A one-dimensional cluster ABC with contact forces

The real line holds one particle A of mass 1, one particle B of mass 3 and a fixed centre C. H = Σpᵢ²/2mᵢ + Σgᵢⱼδ(xᵢ − xⱼ) over three pairs (ħ = 1), where g(AB) = −4, g(AC) = −1 and g(BC) = 0. Is ABC stable, and where is the bottom E of its spectrum?

Decimal bounds, including those on the margin of stability, are rounded outwards (lower ones down, upper ones up). Percentages come from the printed bounds.

A pair of reduced mass μ has the cusp exp(−κ|x|), with κ = −μg: κ(AB) = 4 × 3/4 = 3, κ(AC) = 1 × 1 = 1 and κ(BC) = 0 × 3 = 0. So AB is bound at −½ × 3 × 4 = −6 and AC is bound at −½ × 1 × 1 = −1/2.

Share each particle's kinetic energy equally among its attractive pairs (two for A, one for B), which then have reduced masses μ(AB) = 6/5 and μ(AC) = 2. That gives E ≥ −Σμg²/2 = −53/5 = −10.6000.

Barta: E is at least the least Hψ/ψ of any positive ψ. The product ψ of the three cusps cancels every δ, and decays in each gap at the rate a = Σκ of the pairs spanning it. With vᵢ = −∂ᵢ ln ψ/mᵢ, the three orderings up to reflection have
ordering | a | v | Hψ/ψ = −Σ½mv² | probability
ABC | 4, 1 | −4, 1, 0 | −8 − 3/2 = −19/2 | 3/8
ACB | 4, 3 | −4, 0, 1 | −8 − 3/2 = −19/2 | 1/8
BAC | 3, 1 | −1, 2, 0 | −3/2 − 2 = −7/2 | 1/2
The least value, in ABC and ACB, proves E ≥ −19/2 = −9.5000. The probabilities go as 1/Πa, and averaging gives E ≤ −13/2 = −6.5000.

The v need not be a gradient. Squaring ∂ᵢ + mᵢvᵢ proves E ≥ −max Σ½mv² whenever the separation speeds of two neighbours, before and after their exchange, add up to at least −2g: 8 for AB, 2 for AC and 0 for BC. The centre C keeps v = 0. The optimum rounds to this, with v reversed and negated in mirror images.
ordering | v | Σ½mv²
ABC | −3.65, 0.7, 0 | 7.39625
ACB | −3.65, 0, 0.7 | 7.39625
BAC | −2, 1.65, 0 | 7.36125
In ABC, for instance, AB has 4.35 + 3.65 = 8 with BAC and BC has −0.7 + 0.7 = 0 with ACB. Hence E ≥ −7.39625.

For an upper bound, let the rate in a gap depend freely on the two groups that it separates: a = 3.7 for A–BC, 4.2 for B–AC and 2.2 for C–AB.
ordering | probability, rounded to sum to 1 | v | Σ½mv² | contacts Σga
ABC | 0.4159 | −3.7, 0.5, 0 | 7.220 | −14.8
ACB | 0.2178 | −3.7, 0, 1.4 | 9.785 | −3.7
BAC | 0.3663 | −1.4, 2, 0 | 4.940 | −16.8 − 2.2 = −19
The unrounded entries give E ≤ −6.9773, and sums of 3, 8 and 24 such functions give −7.0370, −7.0728 and −7.0812 (0.72 s).

Against E ≤ −7.0812, relative gaps are 50% for shared kinetic energy, 34% for Barta and 4.3% for the unrounded v, whose bound is −7.3872 (7 ms). Uncertified, the optimum's multipliers (and the trial state) give probability 0.429 (0.404) to ABC, 0.260 (0.341) to BAC and 0.311 (0.255) to ACB, while ⟨δ⟩ is 3.13 (3.09) for AB, 2.27 (1.80) for AC and 1.32 (1.78) for BC.

Thresholds are −6 for C + AB, −1/2 for B + AC and 0 for A + BC. So ABC is stable, by at least 1.0812 and at most 1.3872, against C + AB.